Local energies of the spin-½ compass two-leg ladder

Each cell n ∈ ℤ has spins aₙ and bₙ of length ½ (ħ = 1), and

H = Σₙ [−aˣₙaˣₙ₊₁ − bˣₙbˣₙ₊₁ + 0.5 aᶻₙbᶻₙ].

Bound the ground-state energy per cell, e, by Barta's inequality with Jastrow functions.

Bounds are rounded outwards (lower ones down, upper ones and ⟨H⟩ up), but a fraction's decimal after ≈ is rounded to the nearest. Gaps come from the printed bounds.

No off-diagonal element in the z basis is positive. The ground state is then nonnegative, so for any ψ > 0, e is an average of the local energy Hψ/ψ per cell over configurations, and at least its minimum. A pattern lists the sites in the order a₁, b₁, a₂, … and repeats.

For ψ = 1 the local energy is −0.375 on ↑↑, −0.625 on ↑↓, −0.5 on ↑↑↑↓, −11/24 on ↑↑↑↑↑↓ and −13/24 on ↑↑↑↓↑↓, and a search of all patterns finds nothing lower than −0.625.

For ψ = Πₙ u^(2 aᶻₙbᶻₙ), lowering aᶻₙ and lowering aᶻₙ₊₁ multiplies ψ by u^(−2bᶻₙ − 2bᶻₙ₊₁); lowering aᶻₙ and raising aᶻₙ₊₁, by u^(−2bᶻₙ + 2bᶻₙ₊₁); lowering bᶻₙ and lowering bᶻₙ₊₁, by u^(−2aᶻₙ − 2aᶻₙ₊₁); lowering bᶻₙ and raising bᶻₙ₊₁, by u^(−2aᶻₙ + 2aᶻₙ₊₁) (with the values before the move).

pattern | local energy | at u = 8/9
↑↑ | 0.125 − 0.5u⁻² | −0.5078
↑↓ | −0.125 − 0.5u² | −0.5201
↑↑↑↓ | −0.5 | −0.5000
↑↑↑↑↑↓ | −7/24 − (1/6)u⁻² | −0.5026
↑↑↑↓↑↓ | −0.375 − (1/6)u² | −0.5067

Each piece of the local energy depends on at most four consecutive spins, so a configuration is a path through overlapping words, and the lowest is a cycle. The table shows a few, including the lowest from a search of them all, the pattern ↑↓, so e ≥ −337/648 ≈ −0.5201.

A matrix-product state of bond dimension 4 gives e ≤ −0.50784. Each row below optimizes one factor for every product of z components of its type and of even degree. Distances count places in the order above. The factors printed above were simplified, so a row of the same type can do better. A gap is the distance to −0.50784 as a fraction of |e| ≈ 0.50784.

products | factors | e ≥ | gap | some lowest patterns | ⟨H⟩ in ψ | time
pairs, distance ≤ 1 | 2 | −0.5154 | 1.5% | ↓↑, ↓↓, ↑↓↓↑ | −0.50781 | 0.01 s
pairs, distance ≤ 2 | 4 | −0.5154 | 1.5% | ↑↑, ↓↑, ↓↓ | −0.50781 | 0.01 s
pairs, distance ≤ 3 | 6 | −0.5154 | 1.5% | ↑↑, ↓↑, ↓↓ | −0.50781 | 0.01 s
pairs, distance ≤ 4 | 8 | −0.5154 | 1.5% | ↑↑, ↓↑, ↓↓ | −0.50781 | 0.03 s
pairs, distance ≤ 5 | 10 | −0.5154 | 1.5% | ↑↑, ↓↑, ↓↓ | −0.50781 | 0.1 s
pairs, distance ≤ 6 | 12 | −0.5154 | 1.5% | ↑↑, ↓↑, ↓↓ | not computed | 0.7 s
degree ≤ 4, distance ≤ 3 | 8 | −0.50880 | 0.19% | ↓↑, ↑↑↑↓, ↑↑↓↑ | −0.50784 | 0.04 s
degree ≤ 4, distance ≤ 4 | 16 | −0.50880 | 0.19% | ↓↑, ↑↑↑↓, ↑↑↓↑ | −0.50784 | 0.06 s

So local energies and that state give −0.50880 ≤ e ≤ −0.50784. The lower bound comes from the optimized factors of the row “degree ≤ 4, distance ≤ 3”, by a separate certificate that is not printed. For comparison, locally translation-invariant density matrices on eight spins give e ≥ −0.50800 (0.6 s), a gap of 0.00016, which is 6.0 times narrower than the 0.00096 of local energies. Altogether, with those density matrices, −0.50800 ≤ e ≤ −0.50784.